Particular solutions in a notched hexagon

The vertices are A(6, 0), B(4, 2), C(10, 2), D(10, 4), E(5, 7) and F(0, 1), anticlockwise. Enclose the lowest eigenvalues of the continuum −∇² with hard walls.

Bounds are rounded outwards (lower ones down, upper ones up), and the relative error ε is rounded up.

In polar coordinates about a corner, with θ = 0 on the next side and continuous across the polygon, write [ν] = J_ν(0.921r) sin νθ. If ν is a multiple of 180°/angle, this vanishes on both adjacent sides. The sum u of the terms below solves −∇²u = 0.921²u exactly, and is fitted to be small on the walls. Every fit starts from an accurate finite-element estimate of the level.

corner | angle | terms | r, θ at (5.5, 4) | value there
A | 35.54° | −2.34[5.065] | 4.031, −37.9° | −0.045
B | 315° | 0.6[4/7] + 0.32[8/7] + 0.36[12/7] + 1.36[16/7] + 0.96[20/7] − 0.66[24/7] − 1.13[4] | 2.500, 53.1° | 0.982
C | 90° | −0.45[4] | 4.924, 66.0° | 0.158
D | 120.96° | −0.85[1.488] − 0.51[2.976] − 0.79[4.464] | 4.500, 31.0° | −0.417
E | 98.84° | 0.83[1.821] − 0.64[3.642] | 3.041, 49.3° | 0.413
F | 59.66° | −0.56[3.017] | 6.265, 38.1° | −0.096

side | u at its midpoint, corner by corner | proved bound on its size along the side
AB | −0.1179 + 0.5270 − 0.2899 − 0.1118 = 0.0074 | 0.0095
BC | 0.001 − 0.215 + 0.170 + 0.015 = −0.029 | 0.033
CD | 0.318 − 0.386 + 0.042 + 0.048 = 0.022 | 0.029
DE | −0.542 + 0.469 − 0.076 + 0.138 = −0.011 | 0.027
EF | 0.1841 − 0.2954 + 0.0461 + 0.0583 = −0.0069 | 0.017
FA | 0.1019 − 0.0858 + 0.3145 − 0.3247 = 0.0059 | 0.0069

On the disc of radius 2 about (5.5, 4), the angular mean of u is 0.995 J₀(0.921r), whose square integrates to 0.995²π×2²(J₀² + J₁²), with J₀ = 0.316 and J₁ = 0.582 at the rim. So ‖u‖ ≥ 2.33. Then ε = (wall maximum)√area/‖u‖ ≤ 0.033√34.5/2.33 ≤ 0.084, and Moler–Payne puts a level between 0.921²/(1 ± ε), in [0.782, 0.927]. It is λ₁, since finite elements prove λ₂ ≥ 1.48. Longer sums, with the wavenumber refitted, give:

terms | relative error ε | lower | upper | time
24 | 0.013 | 0.840 | 0.863 | 0.5 s
32 | 0.0017 | 0.8502 | 0.8532 | 0.6 s
40 | 0.00086 | 0.8510 | 0.8525 | 0.8 s
48 | 0.00023 | 0.85153 | 0.85194 | 0.9 s

With one corner left out and all 40 terms placed at the others, ε is 0.79 without B (ν = 4/7), 0.0071 without D (ν = 1.488), 0.0041 without E (ν = 1.821), 0.00041 without F (ν = 3.017), 0.00038 without A (ν = 5.065) and 0.00033 without C (ν = 2).

Higher levels are enclosed in the same way, and numbered by finite-element bounds on their neighbours.

level | the one before ≤ | the next ≥ | ε, 48 terms | enclosure
2 | 0.852 | 1.89 | 0.00084 | 1.5141 to 1.5167
3 | 1.52 | 2.53 | 0.0012 | 1.9291 to 1.9338
4 | 1.94 | 2.74 | 0.00021 | 2.5751 to 2.5763